Particular solutions in a notched pentagon

The vertices are A(0, 0), B(4, 3), C(6, 1), D(5, 4) and E(2, 4), anticlockwise. Enclose the lowest eigenvalues of the continuum −∇² with hard walls.

Bounds are rounded outwards (lower ones down, upper ones up), and the relative error ε is rounded up.

In polar coordinates about a corner, with θ = 0 on the next side and continuous across the polygon, write [ν] = J_ν(2.15r) sin νθ. If ν is a multiple of 180°/angle, this vanishes on both adjacent sides. The sum u of the terms below solves −∇²u = 2.15²u exactly, and is fitted to be small on the walls. Every fit starts from an accurate finite-element estimate of the level.

corner | angle | terms | r, θ at (2.6, 3) | value there
A | 26.57° | −2.81[6.776] | 3.970, 12.2° | −0.94497
B | 261.87° | 0.41[0.687] − 0.53[1.375] + 0.8[2.062] − 0.64[2.749] + 0.71[3.437] + 0.6[4.124] + 0.05[4.812] | 1.400, 225.0° | 0.91269
C | 26.57° | −1.67[6.776] | 3.945, 41.1° | 0.56173
D | 108.43° | 0.09[1.660] − 0.9[3.320] − 1.11[4.980] | 2.600, 22.6° | −0.62836
E | 116.57° | 2.22[1.544] + 0.63[3.088] + 1.73[4.633] | 1.166, 57.5° | 1.10531

side | u at its midpoint, corner by corner | proved bound on its size along the side
AB | −0.544 + 0.230 + 0.343 = 0.029 | 0.11
BC | −0.403 + 0.144 + 0.253 = −0.006 | 0.033
CD | −0.654 + 0.250 + 0.377 = −0.027 | 0.053
DE | 0.335 − 0.003 − 0.328 = 0.004 | 0.047
EA | −0.393 + 0.035 + 0.290 = −0.068 | 0.073

On the disc of radius 0.8 about (2.6, 3), the angular mean of u is 1.0064 J₀(2.15r), whose square integrates to 1.0064²π×0.8²(J₀² + J₁²), with J₀ = 0.3864 and J₁ = 0.5788 at the rim. So ‖u‖ ≥ 0.993. Then ε = (wall maximum)√area/‖u‖ ≤ 0.11√8.5/0.993 ≤ 0.33, and Moler–Payne puts a level between 2.15²/(1 ± ε), in [3.47, 6.90]. It is λ₁, since finite elements prove λ₂ ≥ 7.50. Longer sums, with the wavenumber refitted, give:

terms | relative error ε | lower | upper | time
16 | 0.19 | 3.85 | 5.67 | 0.3 s
24 | 0.0051 | 4.539 | 4.587 | 0.3 s
32 | 0.0011 | 4.557 | 4.568 | 0.3 s
40 | 0.00024 | 4.5615 | 4.5638 | 0.4 s
48 | 7.1×10⁻⁵ | 4.56232 | 4.56298 | 0.5 s

With one corner left out and all 32 terms placed at the others, ε is 0.53 without B (ν = 0.687), 0.033 without E (ν = 1.544), 0.014 without D (ν = 1.660), 0.0015 without A (ν = 6.776) and 0.0012 without C (ν = 6.776).

Higher levels are enclosed in the same way, and numbered by finite-element bounds on their neighbours.

level | the one before ≤ | the next ≥ | ε, 48 terms | enclosure
2 | 4.57 | 8.97 | 0.00041 | 7.6175 to 7.6238
3 | 7.63 | 11.2 | 0.00032 | 9.1410 to 9.1470
4 | 9.15 | 13.8 | 0.00042 | 11.4474 to 11.4572